Free energy of a spin-1/2 Heisenberg cluster on a 2×5 grid with both diagonals

Quantum spins a, b, c, d, e, f, g, h, i, j of size 1/2 have H = ΣJ S·S′ = a·b + a·g + b·f + d·e + d·j + e·i + f·g + i·j − 2 (a·f + b·c + b·g + b·h + c·d + c·g + c·h + c·i + d·h + d·i + e·j + g·h + h·i). With ħ and Boltzmann's constant 1, bound F = −T ln Z at T = 2.

Bounds are rounded outwards (lower ones down, upper ones up), and the gaps between them come from the printed numbers.

There are 2¹⁰ = 1024 states. With X = S(S + 1) = 3/4, the means mₙ of Hⁿ over them are m₁ = 0, m₂ = ΣJ²XX′/3 = (8×(3/4)² + 13×4×(3/4)²)/3 = 45/4 and, with 16 triangles, m₃ = (2/3)ΣΠ(JX) − ΣJ³XX′/6 = (2/3)(−8×27/32 − 8×27/8) − (−54)/6 = −27/2. Exact integer traces give the next ones as 5391/16, −8145/8, 985671/64, −2347989/32.

Adding angular momenta, b·(a + f) ≥ −1, −2 a·f ≥ −1/2, g·(a + f) ≥ −1, −2 c·(b + i) ≥ −1, −2 g·(b + c + h) ≥ −3/2, −2 h·(b + c + d + i) ≥ −2, −2 d·(c + i) ≥ −1, e·(d + i) ≥ −1, j·(d + i) ≥ −1 and −2 e·j ≥ −1/2, so H ≥ −21/2. Likewise b·(a + f) ≤ 1/2, −2 a·f ≤ 3/2, g·(a + f) ≤ 1/2, −2 c·(b + d + g + h + i) ≤ 7/2, −2 (b·g + b·h + g·h) ≤ 3/2, e·(d + i) ≤ 1/2, −2 (d·h + d·i + h·i) ≤ 3/2, j·(d + i) ≤ 1/2 and −2 e·j ≤ 3/2, so H ≤ 23/2.

Z/1024 is the mean over the spectrum of φ(x) = exp(−(1/2)x), whose derivatives alternate in sign. A Gauss, Radau or Lobatto rule replaces the spectrum by a few weighted nodes with the same first K moments. It fixes none, one or both of those two ends as nodes, and the others are the roots of an orthogonal polynomial. By Hermite's remainder it overestimates Z if it has a node at −21/2, and otherwise underestimates it.
K = 2: Radau gives (5/54) φ(−21/2) + (49/54) φ(15/14) ≈ 17.65 + 0.53, so F ≥ −19.664.
   Radau gives (529/574) φ(−45/46) + (45/574) φ(23/2) ≈ 1.503 + 0.0002, so F ≤ −14.678.
K = 3: Lobatto gives (337/5742) φ(−21/2) + 0.9055 φ(33/146) + (324/9053) φ(23/2) ≈ 11.18 + 0.81 + 0.0001, so F ≥ −18.832.
   Gauss, from the roots of 20x² + 24x − 225, gives 0.411955 φ((−6 − 3√129)/10) + 0.5880 φ((−6 + 3√129)/10) ≈ 3.0552 + 0.1445, so F ≤ −16.189.
K = 4: Radau, from the roots of 1152x² − 1034x − 10371, gives 0.02031 φ(−21/2) + 0.5272 φ(−2.585) + 0.4525 φ(3.483) ≈ 3.870 + 1.920 + 0.079, so F ≥ −17.403.
   Radau, from the roots of 5392x² + 14410x − 52893, gives 0.3168 φ(−4.741) + 0.6738 φ(2.069) + 0.009404 φ(23/2) ≈ 3.391 + 0.239 + 3×10⁻⁵, so F ≤ −16.441.
K = 5: Lobatto, from the roots of 52036x² + 26106x − 484917, gives 0.014285 φ(−21/2) + 0.4342 φ(−3.314) + 0.5471 φ(2.812) + 0.004387 φ(23/2) ≈ 2.722 + 2.277 + 0.134 + 1×10⁻⁵, so F ≥ −17.135.
   Gauss, from the roots of 3452x³ + 8212x² − 93533x − 45783, gives 0.1454 φ(−6.329) + 0.5840 φ(−0.4737) + 0.2706 φ(4.424) ≈ 3.4426 + 0.7401 + 0.0296, so F ≤ −16.738.
K = 6: Radau, from the roots of x³ − 0.49334x² − 24.517x + 12.595, gives 0.006853 φ(−21/2) + 0.23289 φ(−4.9607) + 0.5713 φ(0.5139) + 0.1890 φ(4.940) ≈ 1.306 + 2.782 + 0.442 + 0.016, so F ≥ −16.892.
   Radau, from the roots of x³ + 4.230x² − 22.15x − 31.42, gives 0.1095 φ(−6.806) + 0.5277 φ(−1.217) + 0.3613 φ(3.793) + 0.001486 φ(23/2) ≈ 3.291 + 0.970 + 0.054 + 5×10⁻⁶, so F ≤ −16.787.

Twenty traces took 1 s. Gaps are relative to −T ln 1024 − F, which is 2.97 at the last row's midpoint, and K = 11 is skipped.
K | F ≥ | F ≤ | gap
6 | −16.892 | −16.787 | 3.5%
7 | −16.859 | −16.826 | 1.1%
8 | −16.8379 | −16.8309 | 0.24%
9 | −16.8357 | −16.8339 | 0.061%
10 | −16.83452 | −16.83420 | 0.011%
12 | −16.8343628 | −16.8343530 | 0.00033%
13 | −16.8343595 | −16.8343576 | 6.4×10⁻⁵%
For the lower bound at K = 6, the bond-by-bond floor −25/2 gives −16.944, and the floor −9.57 from a certified diagonalization gives −16.871.

The susceptibility has χT = tr M²e^(−H/T)/Z, with M = ΣSᶻ. The same rules bound that trace, on the spectrum weighted by M², and it is divided by the opposite bound on Z. The mean of M² over all states is ΣX/3 = 5/2, that of M²H is (2/9)ΣJXX′ = −9/4, and higher powers of H give 231/8, −1389/16, 26999/32, −254539/64. With K = 12:
T | F ≥ | F ≤ | χT ≥ | χT ≤
8 | −56.186 | −56.185 | 2.778 | 2.779
4 | −29.230 | −29.229 | 3.004 | 3.005
2 | −16.835 | −16.834 | 3.095 | 3.096
1 | −11.974 | −11.969 | 2.33 | 2.36
1/2 | −10.49 | −10.31 | 0.93 | 1.89